Weighted clusters for the SU(3) Heisenberg model on the tetragonal lattice, J = (1, 0.5)

SU(3) spins, each with three colours, sit on the infinite tetragonal lattice (square layers in a simple stack). Its 3D cell has one site (A), and A(1,0,0) is A shifted by (1,0,0) cells. Each cell's three bonds form two symmetry classes:
class 1, J₁ = 1: A–A(1,0,0), A–A(0,1,0) (in a layer, making sheets)
class 2, J₂ = 0.5: A–A(0,0,1) (between layers, making chains)
H = Σ J Pᵢⱼ counts each bond once. Pᵢⱼ swaps two sites' colours. Bound the ground-state energy per site, e.

Bounds are rounded outwards (lower ones down, upper ones up). Unless stated otherwise, gaps and percentages come from the printed numbers.

Let p₁, p₂ be the means of ⟨P⟩ over each class. Then e = 2p₁ + 0.5 p₂. The contents of Young diagrams with at most three rows show 4p₁ ≥ −2 on a four-arm star (A, A(1,0,0), A(−1,0,0), A(0,1,0), A(0,−1,0)) and 4p₁ + 2p₂ ≥ −2 on a six-arm star (A, A(1,0,0), A(−1,0,0), A(0,1,0), A(0,−1,0), A(0,0,1), A(0,0,−1)). Multiplying by 0.25 and 0.25 and summing gives e ≥ −1.0000.

Any state bounds e from above. These repeat a unit along the given cell vectors, perhaps with commuting or disjoint gates on top, so that interval arithmetic can evaluate them on the infinite lattice.
optimized unit | repeated by | e ≤
two unentangled spins | (1,1,0) (1,0,1) (0,1,1) | 10⁻⁶
one 9-site and one 6-site cluster | (2,−1,−1) (1,0,2) (0,3,0) | −0.3528
one 9-site and one 6-site cluster joined by five 3-site gates | (2,−1,−1) (1,0,2) (0,3,0) | −0.4721

For Anderson's cluster bound, spread one cell's total couplings, 2 for p₁ and 0.5 for p₂, over the matching terms in a cluster, to make an operator W. Averaged over its symmetry copies, ⟨W⟩ = e in the ground state, so e ≥ λ for its lowest eigenvalue λ. The weights can be tuned, and other terms added with weights that cancel over equivalent places, since neither changes that average. These are five of 31 clusters tried with tuned weights, each the best trade-off of bound and simplicity in its size range, except III, picked as a weaker contrast:
I, A with four of its six neighbours: A, A(0,0,1), A(0,0,−1), A(0,1,0), A(0,−1,0)
II, A with its six neighbours: A, A(0,0,1), A(0,0,−1), A(1,0,0), A(−1,0,0), A(0,1,0), A(0,−1,0)
III, a hexagon with two of its 20 neighbours: A, A(1,0,0), A(1,1,0), A(1,1,1), A(0,1,1), A(0,0,1), A(0,1,0), A(1,0,1)
IV, A with its six neighbours and two further sites: A, A(−1,0,0), A(0,0,1), A(0,0,−1), A(1,0,0), A(0,1,0), A(0,−1,0), A(−1,1,0), A(−1,−1,0)
V, A with its six neighbours and four further sites: A, A(0,0,1), A(0,0,−1), A(1,0,0), A(−1,0,0), A(0,1,0), A(0,−1,0), A(1,1,0), A(1,−1,0), A(−1,1,0), A(−1,−1,0)

The table has certified lower bounds on e, with the number of free weights in brackets. The gap is from a row's best bound to the best trial state's energy, relative to 1.3054, that state's depth below the infinite-temperature energy 5/6.
cluster | sites | bonds by class | equal weights | tuned weights | added pair terms | added three-site terms | gap | seconds
I | 5 | 2+2 | −1.8802 | none free | none free | none free | 108% | <0.1
II | 7 | 4+2 | −0.9538 | none free | none free | none free | 37% | 0.1
III | 8 | 8+4 | −1.0514 | none free | none free | none free | 44% | 0.1
IV | 9 | 8+2 | −1.1617 | −0.9250 (4) | −0.9085 (11) | −0.8767 (33) | 31% | 3
V | 11 | 12+2 | −1.2541 | −0.9006 (1) | −0.8911 (3) | not run | 32% | 6
On IV, tuned weights close 34% of the gap from −1.1617, added pair terms 2.4% and added three-site terms 4.6%. The 7 sites of II beat the 8 of III by 0.0976.

Number the sites of V from 1 to 11. Each row's terms share its weight evenly.
for | terms | equal weight | mean in a ground state of that W | tuned weight
p₁ | 1–4, 1–5, 1–6, 1–7 | 2/3 | 0.093 | 1.55
p₁ | 4–8, 4–9, 5–10, 5–11, 6–8, 6–10, 7–9, 7–11 | 4/3 | −0.653 | 0.45
p₂ | 1–2, 1–3 | 0.5 | −0.891 | 0.5
Equal weights let p₁ be −0.653 on 4–8 but 0.093 on the equivalent 1–4. Tuning gives these two terms the weights 0.056 and 0.39, and both means become −0.417 in a mixture of the tuned W's lowest states. For the Young diagrams [5,3,3], [4,4,3], [5,4,2], [6,3,2], [5,5,1], W's lowest levels are −0.9005, −0.8898, −0.8668, −0.8497, −0.8108, and no other sector goes below the least of them. With these rounded weights, interval Cholesky factorization proves W ≥ −0.9006, so e ≥ −0.9006.

That optimum still tells apart operators that the lattice makes equivalent. Added terms equalize the sets (a) and (b) in turn.
set | added terms | mean just before its turn | weight
(a) | P on 1–8, 1–9, 1–10, 1–11 | 0.515 | 0.13
(a) | P on 4–6, 4–7, 5–6, 5–7 | 0.410 | −0.13
(b) | P on 4–5, 6–7 | −0.131 | 0.03
(b) | P on 8–9, 8–10, 9–11, 10–11 | −0.258 | −0.03
The three earlier weights are now 1.52, 0.48, 0.5. With this rounding, W ≥ −0.8915, so e ≥ −0.8915, a gain of 0.0091. With unrounded weights, the two steps bring 81% and 19% of the gain. The table's −0.8911 comes from a separate certificate, with the weights tuned to seven decimals.

The best lower bound is the table's entry for IV with added three-site terms, whose certificate isn't printed. So −0.8767 ≤ e ≤ −0.4721, which is 0.4721 to 0.8767 below the unentangled state's 0. Diagonalizing 9 sites with periods (1,2,−1) (1,0,2) (1,−1,−1) gives an uncertified −0.7585.
uncertified mean | optimum of cluster IV | best trial state | difference × coefficient in e
p₁ | −0.4090 | −0.2792 | 0.2596
p₂ | −0.1176 | 0.1726 | 0.1451
The last column adds up to 0.4047, which differs from cluster IV's gap of 0.4046 owing to rounding.

Retuning cluster IV, without added terms, at other values of J₂ gives these bounds, beside its uncertified means:
J₂ | e ≥ | p₁ | p₂
−0.1 | −0.9992 | −0.47 | 0.59
0.1 | −0.9280 | −0.47 | 0.15
0.3 | −0.9154 | −0.46 | −0.004
0.7 | −0.9479 | −0.42 | −0.14
0.9 | −0.9805 | −0.41 | −0.18
1.3 | −1.2108 | −0.13 | −0.73
Used as a trial state at another J₂, the original ground state has energy e + (p₂)(J₂ − 0.5), which can't be below that row's bound. Since e ≤ −0.4721, J₂ = 1.3 gives p₂ ≥ (−1.2108 + 0.4721)/0.8 ≥ −0.924 and J₂ = −0.1 gives p₂ ≤ (−0.9992 + 0.4721)/(−0.6) ≤ 0.879.